Moment hierarchy for the spin-1/2 XXZ model on the CdSO₄ net, J = (1, 1), Δ = 2

Spins 1/2 with Pauli matrices X, Y, Z sit on the infinite CdSO₄ net (layers of parallel chains, stacked crosswise). Its 3D cell has two sites (A1, A2), and A1(1,0,0) is A1 shifted by (1,0,0) cells. Each cell's four bonds form two symmetry classes:
class 1, J₁ = 1: A1–A1(1,0,0), A2–A2(0,1,0) (making chains)
class 2, J₂ = 1: A1–A2, A1–A2(0,0,1) (making chains)
H = Σ J (XᵢXⱼ + YᵢYⱼ + Δ ZᵢZⱼ) counts each bond once, with Δ = 2. Bound the ground-state energy per site, e.

Bounds and proved ranges are rounded outwards (lower ends down, upper ends up). Gaps and percentages come from the printed numbers.

Let t₁, t₂ be the means of ⟨XX + YY⟩ over each class and z₁, z₂ those of ⟨ZZ⟩ over each class. Then e = t₁ + t₂ + 2z₁ + 2z₂. Averaged over spin rotations about z, a bond has ⟨XX⟩ = ⟨YY⟩ = t/2. One bond splits into blocks with ZZ = −1 and 1, with levels −4, 0, 2. Term by term, e ≥ −2 × 4 = −8.0000.

Any state bounds e from above. These repeat a unit along the given cell vectors, perhaps with commuting or disjoint gates on top, so that interval arithmetic can evaluate them on the infinite lattice.
optimized unit | repeated by | e ≤
four unentangled spins | (1,1,0) (1,−1,0) (0,0,1) | −4 + 10⁻⁶
four spins with 8 commuting gates exp(−iθSᶻSᶻ), one a bond, in local axes | (1,1,0) (1,−1,0) (0,0,1) | −4.3163
one 16-site cluster | (2,0,0) (0,2,1) (0,2,−1) | −4.2054
one 16-site cluster joined by four 4-site gates | (2,0,0) (0,2,1) (0,2,−1) | −4.3048

The matrix ⟨P†Q⟩ over any list of operators is positive semidefinite in every state. A ground state averaged over symmetries keeps its energy, so entries can be equated under translations and 16 point operations, and many vanish or coincide by spin symmetries and time reversal. Optimizing over the remaining entries, or moments, is a semidefinite program, whose dual certificate is verified in interval arithmetic. The list is centred on A1, with 1 included, and reach is the sum of an operator's sites' distances from the centre, in bonds. For example, with A1, A1(1,0,0), A2, A1(−1,0,0) as sites 0 to 3, the matrix's real part includes
P \ Q | X₀ | X₁ | X₂ | iZ₀Y₂ | iZ₀Y₃
X₀ | 1 | (1/2)t₁ | (1/2)t₂ | (1/2)t₂ | (1/2)t₁
X₁ | (1/2)t₁ | 1 | ⟨X₁X₂⟩ | 0 | 0
X₂ | (1/2)t₂ | ⟨X₁X₂⟩ | 1 | −z₂ | 0
iZ₀Y₂ | (1/2)t₂ | 0 | −z₂ | 1 | ⟨X₁X₂⟩
iZ₀Y₃ | (1/2)t₁ | 0 | 0 | ⟨X₁X₂⟩ | 1

rung | operators added (how many) | moments | e ≥ | relative gap to −4.3163 | uncertified t₁, t₂, z₁, z₂ | seconds
1 | X, Y, Z to reach 1 (15); H's own bond strings to reach 1 (12) | 10 | −4.6611 | 8.0% | −0.65, −0.65, −0.84, −0.84 | <0.1
2 | X, Y, Z to reach 3 (141); H's own bond strings to reach 3 (48) | 209 | −4.6611 | 8.0% | −0.65, −0.65, −0.84, −0.84 | 0.1
3 | other Pauli strings on bonds to reach 3 (96) | 322 | −4.3825 | 1.5% | −0.38, −0.38, −0.90, −0.90 | 0.2
4 | products of spins two steps apart to reach 2 (162) | 753 | −4.3666 | 1.2% | −0.37, −0.37, −0.91, −0.91 | 0.8
5 | three-spin products to reach 3 (486) | 1348 | −4.3421 | 0.60% | −0.35, −0.35, −0.91, −0.91 | 5
6 | H's own bond strings to reach 5 (156); other Pauli strings on bonds to reach 7 (816) | 4212 | −4.3347 | 0.43% | −0.33, −0.34, −0.92, −0.92 | 55
Three-spin products live on connected triples.

Starting from rung 5's −4.3421, each group of operators is either dropped or extended by one shell, and the extensions' gains were used to choose rung 6:
operators | e ≥ if dropped | next reach (how many) | moments | e ≥ if extended
X, Y, Z | −4.3423 | 4 (315) | 2400 | −4.3417
H's own bond strings | −4.3421 | 5 (156) | 2001 | −4.3390
other Pauli strings on bonds | −4.3423 | 5 (312) | 2115 | −4.3364
products of spins two steps apart | −4.3433 | not run | – | –
three-spin products | −4.3666 | not run | – | –
Dropping three-spin products costs most, 0.0245 or 95% of that rung's gap. Of the extensions that were run, that of other Pauli strings on bonds gains most, 0.0057 or 22% of that rung's gap. Adding other Pauli strings on bonds gained 0.2786 at first, but only 0.0002 of that is lost by dropping them now.

Rung 6 raises the −8.0000 found by hand to −4.3347, with a separate certificate that isn't printed. So −4.3347 ≤ e ≤ −4.3163, which is 0.3163 to 0.3347 below the unentangled state's −4. Quantum Monte Carlo on 1200 sites at temperature 1/10 gives an uncertified −4.3256 ± 0.0007. Minimizing and maximizing a mean under rung 5 and e ≤ −4.3163 bounds it too.
symmetry-averaged mean | rung 6, uncertified | best trial state | proved range
t₁ | −0.335 | −0.301 | −0.489 to −0.213
t₂ | −0.335 | −0.301 | −0.489 to −0.213
z₁ | −0.916 | −0.929 | not run
z₂ | −0.916 | −0.929 | −0.955 to −0.849
XX on A1–A2(1,0,0) (2 steps) | 0.017 | not run | 0.000 to 0.050
XX on A1–A1(0,0,1) (2 steps) | 0.017 | not run | −0.014 to 0.058
XX on A1–A1(0,1,0) (3 steps) | −0.010 | not run | −0.100 to 0.080
XX on A1–A2(1,1,0) (3 steps) | −0.008 | not run | not run
XX on A1–A1(1,1,0) (4 steps) | 0.007 | not run | not run

At other values of Δ, rung 5 and a state with commuting gates, its repeating unit and angles chosen afresh for each row, give these bounds, beside the rung's uncertified means:
Δ | e ≥ | e ≤ | relative gap | t₁ | t₂ | z₁ | z₂ | XX on A1–A2(1,0,0)
0.5 | −2.4400 | −2.3361 | 4.4% | −1.10 | −1.10 | −0.25 | −0.25 | 0.42
1 | −2.7520 | −2.5578 | 7.6% | −0.92 | −0.92 | −0.46 | −0.46 | 0.27
1.5 | −3.4642 | −3.4067 | 1.7% | −0.48 | −0.48 | −0.83 | −0.83 | 0.05
2.5 | −5.2711 | −5.2577 | 0.25% | −0.28 | −0.28 | −0.94 | −0.94 | 0.01
3 | −6.2248 | −6.2169 | 0.13% | −0.23 | −0.23 | −0.96 | −0.96 | 0.01
4 | −8.1678 | −8.1644 | 0.042% | −0.17 | −0.17 | −0.98 | −0.98 | 0.004